Delsarte–Yudin and Cohn–Woo three-point bounds for 40 particles on the sphere S¹⁴ with the Gaussian core exp(−r²)

N = 40 classical particles lie on the unit sphere in ℝ¹⁵, and r is the chord between two. The energy E sums exp(−r²) over all 780 pairs, and E₀ is its minimum.

Bounds are rounded outwards (lower ones down, upper ones up). The percentages that pairs and triples leave or close come from the printed bounds.

With t = x·y = 1 − r²/2, a pair has f(t) = exp(2t − 2). The zonal polynomials of S¹⁴ are P₁ = t, P₂ = (15t² − 1)/14, P₃ = (17t³ − 3t)/14, P₄ = (323t⁴ − 102t² + 3)/224, … By the addition theorem, each structure factor S_k = 1 + (1/20) Σ_pairs P_k(t) is a sum of squares. For h = Σ c_k P_k,
E = 800 c₀ − 20 h(1) + Σ_pairs (f − h) + 20 Σ_(k≥1) c_k S_k,
so E₀ ≥ 800 c₀ − 20 h(1) if h ≤ f and c₁, c₂, … ≥ 0.

Where should h touch f? The uniform moments are ⟨t^j⟩ = 0, 1/15, 0, 1/85, … If S₁ to S_m vanished, a particle's 39 partners would have Σ t^j = 40⟨t^j⟩ − 1 = −1, 5/3, −1, −9/17, … up to j = m. Rule m, the Gauss or Radau quadrature for these sums, puts w partners at each root t of a polynomial. As f's derivatives are nonnegative, its Hermite interpolant there is an h ≤ f. Each has c_k ≥ 0, and proves E₀ ≥ 20 Σ w f. The last column is the rule's own 1 + Σ w P_(m+1)(t), which no real configuration can make negative. All entries are calculated from the unrounded t and w.
m | polynomial | t (w) | f(t) | lower bound | S_(m+1)
1 | 39t + 1 | −1/39 (39) | 0.1286 | 100.28 | −1.8
2 | (t + 1)(57t − 1) | −1 (1.66), 0.018 (37.34) | 0.01832, 0.1402 | 105.29 | −0.80
3 | 36t² + 21t − 1 | −0.628 (4.06), 0.044 (34.94) | 0.03857, 0.1479 | 106.462 | 1.7
At m = 4, the rule has a root outside (−1, 1). Rule 3 has S₅ = 1.1, S₆ = 0.84, S₇ = 1.0, S₈ = 1.0, S₉ = 1.0, and nothing negative up to k = 16, so by duality those degrees add nothing.

For an explicit h of degree 3, round the nodes to −0.6, −0.6, 0, 0 (doubled where h is tangent). Calculated unrounded and shown to 6 decimals, f's divided differences are
order 0: 0.040762, 0.040762, 0.135335, 0.135335
order 1: 0.081524, 0.157622, 0.270671
order 2: 0.126829, 0.188415
order 3: 0.102643
h = 0.040762 + 0.081524(t + 0.6) + 0.126829(t + 0.6)² + 0.102643(t + 0.6)²t
= 0.135335 + 0.270671t + 0.25t² + 0.102643t³
= 0.152002 + 0.288784 P₁ + 0.233334 P₂ + 0.084529 P₃.
Here f − h = (t + 0.6)²t² f⁽⁴⁾(ξ)/24 ≥ 0, h(1) = 0.758649 and E₀ ≥ 106.42.

Could real particles follow rule 3? Call its shells A, B. The polynomials ℓ_a = Σ ℓ_ak P_k that are 1 on shell a and 0 on the others are 0.0659 − 1.4884 P₁, 0.9341 + 1.4884 P₁. Sums of their products would be uniform averages, so a pair in shell c, at t, would carry 40 Σ ℓ_ak ℓ_bk P_k(t)/n_k − ℓ_a(1)δ_bc − ℓ_b(1)δ_ac triangles with the other sides a and b, where n_k = 1, 15 counts harmonics. The table uses the unrounded t and ℓ.
ab on c | Gram determinant | count
AA on A | −0.676 | −0.689
AB on A | 0.245 | 3.747
BB on A | 0.6 | 31.196
AA on B | 0.245 | 0.435
AB on B | 0.6 | 3.623
BB on B | 0.994 | 30.32
The count is negative for AA on A. About one particle, each of its B partners would see others at azimuthal cosines −0.631 (×3.623), 0.042 (×30.32), so (from the unrounded values) their structure factors on S¹³ would start 0, 0, 0.11, 1.63, 1.09, 0.82.

For three distinct particles x, y, z let u = x·y, v = x·z, p = y·z − uv and q = (1 − u²)(1 − v²). The zonal polynomials of the azimuths about x become Q₀ = 1, Q₁ = p, Q₂ = (14p² − q)/13, Q₃ = (16p³ − 3pq)/13, Q₄ = (96p⁴ − 32p²q + q²)/65, Q₅ = (24p⁵ − 12p³q + pq²)/13, … Averaged over triples, M_k[i, j] = 38⟨u^i v^j Q_k⟩ + ⟨u^(i+j) (1 − u²)^k⟩ is positive semidefinite, by the same addition theorem, and the Gram determinant requires q ≥ p². A semidefinite program adds this up to total degree D, and interval arithmetic verifies its bound.
D | moments | nearest shells t (w) with w > 0.06, uncertified | lower bound | seconds
6 | 22 | −1 (0.1), −0.61 (3.8), 0.01 (21.9), 0.09 (13.2) | 106.508 | 0.1
8 | 40 | −0.72 (2.5), −0.17 (5.7), 0.06 (30.5), 0.44 (0.2) | 106.6633 | 0.1
10 | 66 | −1 (0.1), −0.74 (2.3), −0.34 (0.4), −0.01 (30.5), 0.21 (5.7) | 106.6985 | 0.3
12 | 101 | −0.74 (2.5), 0 (33.1), 0.27 (3.3) | 106.7047 | 3.5
14 | 146 | −0.74 (2.5), 0 (33.1), 0.27 (3.3) | no gain | 4.6
16 | 203 | −0.74 (2.5), 0 (33.1), 0.27 (3.3) | no gain | 9.0

The best of 1000 numerical descents has, numerically, the same distances around every particle. Its pairs lie at t = −0.801 (×40), −0.356 (×20), 0 (×640), 0.157 (×40), 0.322 (×40), where f = 0.02724, 0.06646, 0.1353, 0.1853, 0.2578 (at the unrounded t). Its verified energy gives 106.7047 ≤ E₀ ≤ 106.7567. Random positions average 120.49, so the correlation energy (the amount that the upper bound saves) is 13.73. Pairs alone leave 2.1% of the correlation energy. Triples close 15.6% of that at D = 6, 68.3% at D = 8, 80.3% at D = 10, 82.4% at D = 12, 82.4% at D = 14 and 82.4% at D = 16, leaving 0.38%.

At D = 8 the gain over pairs (uncertified) falls to 63% without M₀, 15% without M₁ and 46% without M₂. It stays above 95% without any one of q ≥ p², M₃ and M₄. At D = 14, S₁ to S₅ are 0, 0.00087, 0, 1.9, 0.70 in the relaxed optimum (where 0 means under 10⁻⁴) and 0, 0.0016, 0, 2.0, 0.61 in the trial. On the trial, the certificate's slack comes from penalized triangles (41%), M₃ (27%), pairs off the contacts (16%), M₂ (13%) and smaller terms (3%).